A correlation in the Ising antiferromagnet in a field on the Cairo pentagonal lattice

The infinite Cairo pentagonal lattice has sites A to F in each cell (x,y). The bonds are A–B, A–C, A–E(0,−1), B–C(1,0), B–D, B–F(0,−1), C–E, D–E, D–F, E–F(−1,0) and their translates, where a bare letter means cell 0. Each site has a spin + or −, and δᵢⱼ is 1 for equal spins and 0 otherwise, while uᵢ is 1 for + and 0 for −. The Boltzmann weight has a factor (2/5)^δᵢⱼ for each bond and (5/3)^uᵢ for each site. Up to a shift of the energy's zero, that is H = −ΣJσᵢσⱼ − hΣσᵢ with βJ = −0.458 and βh = 0.255. Bound ⟨δᵢⱼ⟩ on sites A and E(0,−1), averaged over the lattice's symmetries, in any periodic Gibbs state.

Bounds are rounded outwards (lower ones down, upper ones up), and the gaps between them come from the printed numbers.

Averaging over lattice symmetries keeps a state Gibbs. In a Gibbs state any finite set of free sites has Boltzmann probabilities given its boundary (the Dobrushin–Lanford–Ruelle equations), but the boundary's distribution is unknown. So any quantity's average lies between its least and greatest conditional mean, and terms that average to zero by symmetry may be added to it first. The tables give these conditional means, with one boundary state for each distinct row of means, and in each ⟨X⟩ is the wanted average.

Let site 0 = A be free, with the boundary 1 = B, 2 = C, 3 = E(0,−1). Take X = (δ₀₁ + δ₀₃)/2, Y = u₀ and V = u₂. By symmetry ⟨Y⟩ = ⟨V⟩.
boundary | odds +:− | X | Y | V | X + (1/28)(Y − V)
+++ | 8:75 | 8/83 | 8/83 | 1 | 149/2324
++− | 2:3 | 1/2 | 2/5 | 1 | 0.479
+−+ | 2:3 | 2/5 | 2/5 | 0 | 0.414
+−− | 25:6 | 1/2 | 25/31 | 0 | 0.529
−+− | 25:6 | 6/31 | 25/31 | 1 | 0.187
−−− | 625:24 | 24/649 | 625/649 | 0 | 0.071
X + (1/28)(Y − V) is least at +++, so ⟨X⟩ ≥ 149/2324. X is greatest at ++− and +−−, so ⟨X⟩ ≤ 1/2.

Let sites 0 = A and 1 = B be free, with the boundary 2 = C, 3 = E(0,−1), 4 = C(1,0), 5 = D, 6 = F(0,−1). Take X = δ₀₁, Y = (δ₀₃ + δ₁₄ + δ₁₅ + δ₁₆)/4, V = δ₁₂ and W = δ₃₆. By symmetry ⟨X⟩ = ⟨Y⟩ and ⟨V⟩ = ⟨W⟩.
boundary | odds ++:+−:−+:−− | X | Y | V | W | X − (3/8)(X − Y) + (1/5)(V − W) | X − (2/3)(X − Y)
+++++ | 32:750:300:1125 | 0.524 | 0.201 | 0.150 | 1 | 0.233 | 0.309
++++− | 8:30:75:45 | 53/158 | 279/632 | 83/158 | 0 | 0.480 | 0.406
+++−+ | 8:30:75:45 | 53/158 | 279/632 | 83/158 | 1 | 0.280 | 0.406
+++−− | 40:24:375:36 | 4/25 | 0.3153 | 83/95 | 0 | 0.393 | 0.264
++−−+ | 40:24:375:36 | 4/25 | 0.3153 | 83/95 | 1 | 0.193 | 0.264
++−−− | 1000:96:9375:144 | 104/965 | 0.0428 | 0.9774 | 0 | 0.279 | 0.064
+−+++ | 16:375:24:90 | 106/505 | 117/1010 | 8/101 | 0 | 1539/8080 | 0.147
+−++− | 20:75:30:18 | 38/143 | 241/572 | 50/143 | 1 | 0.194 | 0.369
+−+−+ | 20:75:30:18 | 38/143 | 241/572 | 50/143 | 0 | 0.394 | 0.369
+−+−− | 250:150:375:36 | 286/811 | 352/811 | 625/811 | 1 | 0.337 | 0.407
+−−−+ | 250:150:375:36 | 286/811 | 352/811 | 625/811 | 0 | 0.537 | 0.407
+−−−− | 6250:600:9375:144 | 0.3906 | 0.1795 | 0.9545 | 1 | 0.302 | 0.250
−++++ | 16:375:24:90 | 106/505 | 0.253 | 93/101 | 1 | 0.210 | 0.239
−+++− | 20:75:30:18 | 38/143 | 72/143 | 93/143 | 0 | 0.485 | 0.424
−++−+ | 20:75:30:18 | 38/143 | 72/143 | 93/143 | 1 | 0.285 | 0.424
−++−− | 250:150:375:36 | 286/811 | 0.431 | 186/811 | 0 | 0.428 | 0.405
−+−−+ | 250:150:375:36 | 286/811 | 0.431 | 186/811 | 1 | 0.228 | 0.405
−+−−− | 6250:600:9375:144 | 0.3906 | 0.1387 | 0.0455 | 0 | 0.305 | 0.223
−−+++ | 400:9375:96:360 | 0.0743 | 0.0475 | 0.9515 | 0 | 0.255 | 0.056
−−++− | 500:1875:120:72 | 0.223 | 0.329 | 0.758 | 1 | 0.214 | 0.294
−−+−+ | 500:1875:120:72 | 0.223 | 0.329 | 0.758 | 0 | 0.414 | 0.294
−−+−− | 3125:1875:750:72 | 0.5491 | 121/328 | 0.3344 | 1 | 0.348 | 0.4290
−−−−+ | 3125:1875:750:72 | 0.5491 | 121/328 | 0.3344 | 0 | 0.548 | 0.4290
−−−−− | 78125:7500:18750:288 | 0.749 | 0.101 | 0.074 | 1 | 0.321 | 0.317
X − (3/8)(X − Y) + (1/5)(V − W) is least at +−+++, so ⟨X⟩ ≥ 1539/8080. X − (2/3)(X − Y) is greatest at −−+−− and −−−−+, so ⟨X⟩ ≤ 0.4290.

Using every such identity gives a linear program for the boundary states' probabilities. Each row below adds one set of free sites, which replaces any that it contains. Gaps are relative to |⟨δᵢⱼ⟩ − 1/2|, the distance from random states, which is 0.188 at the last row's midpoint.
region added | unknowns | ⟨δᵢⱼ⟩ ≥ | ⟨δᵢⱼ⟩ ≤ | gap | time
each single site | 12 | 0.067 | 0.485 | 222% | 0.01 s
A, C | 13 | 0.212 | 0.475 | 140% | <0.01 s
A, B | 39 | 0.275 | 0.386 | 59% | 0.02 s
A, B, C(1,0) | 43 | 0.279 | 0.370 | 48% | 0.01 s
A, B, D | 107 | 0.290 | 0.342 | 28% | 0.04 s
F(−1,−1), B(−1,0), A, C | 100 | 0.293 | 0.338 | 24% | 0.04 s
F(−1,−1), E(0,−1), B(−1,0), A, C | 108 | 0.297 | 0.333 | 19% | 0.04 s
D(0,−1), F(0,−1), A, B, A(1,0), C(1,0) | 200 | 0.300 | 0.325 | 13% | 0.2 s
A, C, D, E, F, A(0,1), B(0,1) | 256 | 0.305 | 0.320 | 8.0% | 0.3 s
D(0,−1), F(0,−1), C(1,−1), E(1,−1), A, B, A(1,0), C(1,0) | 392 | 0.305 | 0.319 | 7.4% | 1 s

In row 8, the range is [0.157, 0.614] from one region and its own symmetries alone, [0.200, 0.427] with identities between single sites and [0.300, 0.327] with those between pairs. The largest shifts, in total variation, that each neighbour alone can cause in a site's distribution sum to as much as 4×63/152 ≈ 1.66, so Dobrushin's criterion does not apply. With the weight (2/5)^(δᵢⱼ) changed to w^(δᵢⱼ), row 8 gives [0.225, 0.269] at w = 1/6, [0.251, 0.286] at w = 1/4, [0.384, 0.393] at w = 3/5 and [0.444, 0.447] at w = 3/4.